A sum of squares for an Anderson impurity model on a triangle with three tails

The operator cᵢσ removes an electron of spin σ, with nᵢσ = c†ᵢσcᵢσ and nᵢ = nᵢ↑ + nᵢ↓. Summing over both spins, over all sites and over the bonds 1–2, 1–3, 1–4, 2–3, 2–5, 3–6, H = −Σ t(c†ᵢσcⱼσ + h.c.) + Σ U nᵢ↑nᵢ↓ + Σ ε nᵢ. There are N particles. Enclose the lowest eigenvalue E₀ for
  t = −2 on 1–2, 1–3, 2–3 and −1 elsewhere; U = 6 on site 1 and 0 elsewhere; ε = −5 on site 1 and 0 elsewhere; N = 6

Bounds are rounded outwards (lower ones down, upper ones up). Percentages come from the rounded numbers as printed.

The aim is to write the energy as a constant plus squares A†A, whose means cannot be negative. H is unchanged by complex conjugation, ↑ ↔ ↓ and the site permutation (2 3)(5 6). Average the ground state over the group that these generate, and write ≃ between operators that then have equal means. Then H ≃ −10n₁↑ + 16c†₁↑c₂↑ + 4c†₁↑c₄↑ + 8c†₂↑c₃↑ + 8c†₂↑c₅↑ + 6n₁↑n₁↓. Take
  A₁ = 5c₁↑ + 9c₂↑ + 7c₃↑ + c₄↑ + 4c₅↑ + 2n₁↓c₁↑
    A₁†A₁ = 25n₁↑ + 81n₂↑ + 49n₃↑ + n₄↑ + 16n₅↑ + 24n₁↑n₁↓ + (45c†₁↑c₂↑ + 35c†₁↑c₃↑ + 5c†₁↑c₄↑ + 20c†₁↑c₅↑ + 63c†₂↑c₃↑ + 9c†₂↑c₄↑ + 36c†₂↑c₅↑ + 7c†₃↑c₄↑ + 28c†₃↑c₅↑ + 4c†₄↑c₅↑ + 18n₁↓c†₁↑c₂↑ + 14n₁↓c†₁↑c₃↑ + 2n₁↓c†₁↑c₄↑ + 8n₁↓c†₁↑c₅↑ + h.c.) ≃ 25n₁↑ + 130n₂↑ + n₄↑ + 16n₅↑ + 160c†₁↑c₂↑ + 10c†₁↑c₄↑ + 40c†₁↑c₅↑ + 126c†₂↑c₃↑ + 32c†₂↑c₄↑ + 72c†₂↑c₅↑ + 56c†₂↑c₆↑ + 8c†₄↑c₅↑ + 24n₁↑n₁↓ + 64n₁↑c†₁↓c₂↓ + 4n₁↑c†₁↓c₄↓ + 16n₁↑c†₁↓c₅↓
  A₂ = 4c†₁↑ − 6c†₂↑ + 2c†₃↑ + 3c†₅↑
    A₂†A₂ = 65 − 16n₁↑ − 36n₂↑ − 4n₃↑ − 9n₅↑ + (24c†₁↑c₂↑ − 8c†₁↑c₃↑ − 12c†₁↑c₅↑ + 12c†₂↑c₃↑ + 18c†₂↑c₅↑ − 6c†₃↑c₅↑ + h.c.) ≃ 65 − 16n₁↑ − 40n₂↑ − 9n₅↑ + 32c†₁↑c₂↑ − 24c†₁↑c₅↑ + 24c†₂↑c₃↑ + 36c†₂↑c₅↑ − 12c†₂↑c₆↑
  A₃ = 16c†₁↑ − c†₂↑ − 7c†₃↑ − 4c†₄↑ − 2c†₅↑ − 8n₁↓c†₁↑
    A₃†A₃ = 326 − 256n₁↑ − 192n₁↓ − n₂↑ − 49n₃↑ − 16n₄↑ − 4n₅↑ + 192n₁↑n₁↓ + (16c†₁↑c₂↑ + 112c†₁↑c₃↑ + 64c†₁↑c₄↑ + 32c†₁↑c₅↑ − 7c†₂↑c₃↑ − 4c†₂↑c₄↑ − 2c†₂↑c₅↑ − 28c†₃↑c₄↑ − 14c†₃↑c₅↑ − 8c†₄↑c₅↑ − 8n₁↓c†₁↑c₂↑ − 56n₁↓c†₁↑c₃↑ − 32n₁↓c†₁↑c₄↑ − 16n₁↓c†₁↑c₅↑ + h.c.) ≃ 326 − 448n₁↑ − 50n₂↑ − 16n₄↑ − 4n₅↑ + 256c†₁↑c₂↑ + 128c†₁↑c₄↑ + 64c†₁↑c₅↑ − 14c†₂↑c₃↑ − 64c†₂↑c₄↑ − 4c†₂↑c₅↑ − 28c†₂↑c₆↑ − 16c†₄↑c₅↑ + 192n₁↑n₁↓ − 128n₁↑c†₁↓c₂↓ − 64n₁↑c†₁↓c₄↓ − 32n₁↑c†₁↓c₅↓
  A₄ = c†₁↑c₄↑ + c†₁↓c₄↓ + 4n₁↑n₁↓
    A₄†A₄ = n₄↑ + n₄↓ + 16n₁↑n₁↓ − n₁↑n₄↑ − n₁↓n₄↓ + (4n₁↑c†₁↓c₄↓ + 4n₁↓c†₁↑c₄↑ − c†₁↑c†₄↓c₄↑c₁↓ + h.c.) ≃ 2n₄↑ + 16n₁↑n₁↓ − 2n₁↑n₄↑ + 16n₁↑c†₁↓c₄↓ − 2c†₁↑c†₄↓c₄↑c₁↓
  (Σn − 6) ≃ −6 + 2n₁↑ + 4n₂↑ + 2n₄↑ + 4n₅↑, whose mean is 0
Let W = 2A₁†A₁ + 6A₂†A₂ + A₃†A₃ + 3A₄†A₄ + 7(Σn − 6), and compare it with the energy term by term:
operator | coefficient in W | in 48H
c†₁↑c₂↑ | 2·160 + 6·32 + 256 = 768 | 768
c†₁↑c₄↑ | 2·10 + 128 = 148 | 192
c†₂↑c₃↑ | 2·126 + 6·24 − 14 = 382 | 384
c†₂↑c₅↑ | 2·72 + 6·36 − 4 = 356 | 384
n₁↑n₁↓ | 2·24 + 192 + 3·16 = 288 | 288
n₁↑ | 2·25 + 6·(−16) − 448 + 7·2 = −480 | −480
c†₁↑c₅↑ | 2·40 + 6·(−24) + 64 = 0 | 0
n₂↑ | 2·130 + 6·(−40) − 50 + 7·4 = −2 | 0
c†₂↑c₄↑ | 2·32 − 64 = 0 | 0
n₁↑c†₁↓c₂↓ | 2·64 − 128 = 0 | 0
c†₂↑c₆↑ | 2·56 + 6·(−12) − 28 = 12 | 0
n₄↑ | 2 − 16 + 3·2 + 7·2 = 6 | 0
c†₄↑c₅↑ | 2·8 − 16 = 0 | 0
n₁↑c†₁↓c₄↓ | 2·4 − 64 + 3·16 = −8 | 0
n₅↑ | 2·16 + 6·(−9) − 4 + 7·4 = 2 | 0
n₁↑c†₁↓c₅↓ | 2·16 − 32 = 0 | 0
n₁↑n₄↑ | 3·(−2) = −6 | 0
c†₁↑c†₄↓c₄↑c₁↓ | 3·(−2) = −6 | 0
1 | 6·65 + 326 + 7·(−6) = 674 | 0
So 48H ≃ W − 674 + 2n₂↑ − 6n₄↑ − 2n₅↑ + 44c†₁↑c₄↑ + 2c†₂↑c₃↑ + 28c†₂↑c₅↑ − 12c†₂↑c₆↑ + 6n₁↑n₄↑ + 8n₁↑c†₁↓c₄↓ + 6c†₁↑c†₄↓c₄↑c₁↓. As ⟨W⟩ ≥ 0 and products of n's have means in [0, 1] and the other terms in [−½, ½], E₀ ≥ (−674 − 6 − 2 − 22 − 1 − 14 − 6 − 4 − 3)/48 = −61/4 = −15.25.

For an upper bound, fill the orthogonal orbitals (0, 0, −2, 2, 2, 3), (−1, 2, −1, 0, −1, 0) and (1, 0, −1, −1, 0, 0) with both spins. Then γᵢⱼ = ⟨c†ᵢcⱼ⟩ for one spin is the sum of vᵢvⱼ/|v|² over the orbitals v, so γ₁₁ = 10/21, γ₂₂ = 4/7, γ₃₃ = 2/3, γ₄₄ = 11/21, γ₅₅ = 1/3, γ₆₆ = 3/7, γ₁₂ = γ₂₃ = γ₂₅ = γ₃₆ = −2/7, γ₁₃ = −4/21, γ₁₄ = −1/3. By Wick's theorem, ⟨nᵢnⱼ⟩ = γᵢᵢγⱼⱼ − γᵢⱼ², without the last term for opposite spins, so ⟨n₁↑n₁↓⟩ = 100/441. This gives 24·(−2/7) + 8·(−4/21) + 4·(−1/3) = −68/7 from the hopping, 6·(100/441) = 200/147 from the interaction and −10·(10/21) = −100/21 from the site terms. So ⟨H⟩ = −1928/147 ≤ −13.1156.

Hence −15.25 ≤ E₀ ≤ −13.1156, a gap of 22% of the energy that the trial state gains by hopping (9.714). Numerically (uncertified) E₀ ≈ −14.2054, so the upper bound has 51% of the slack.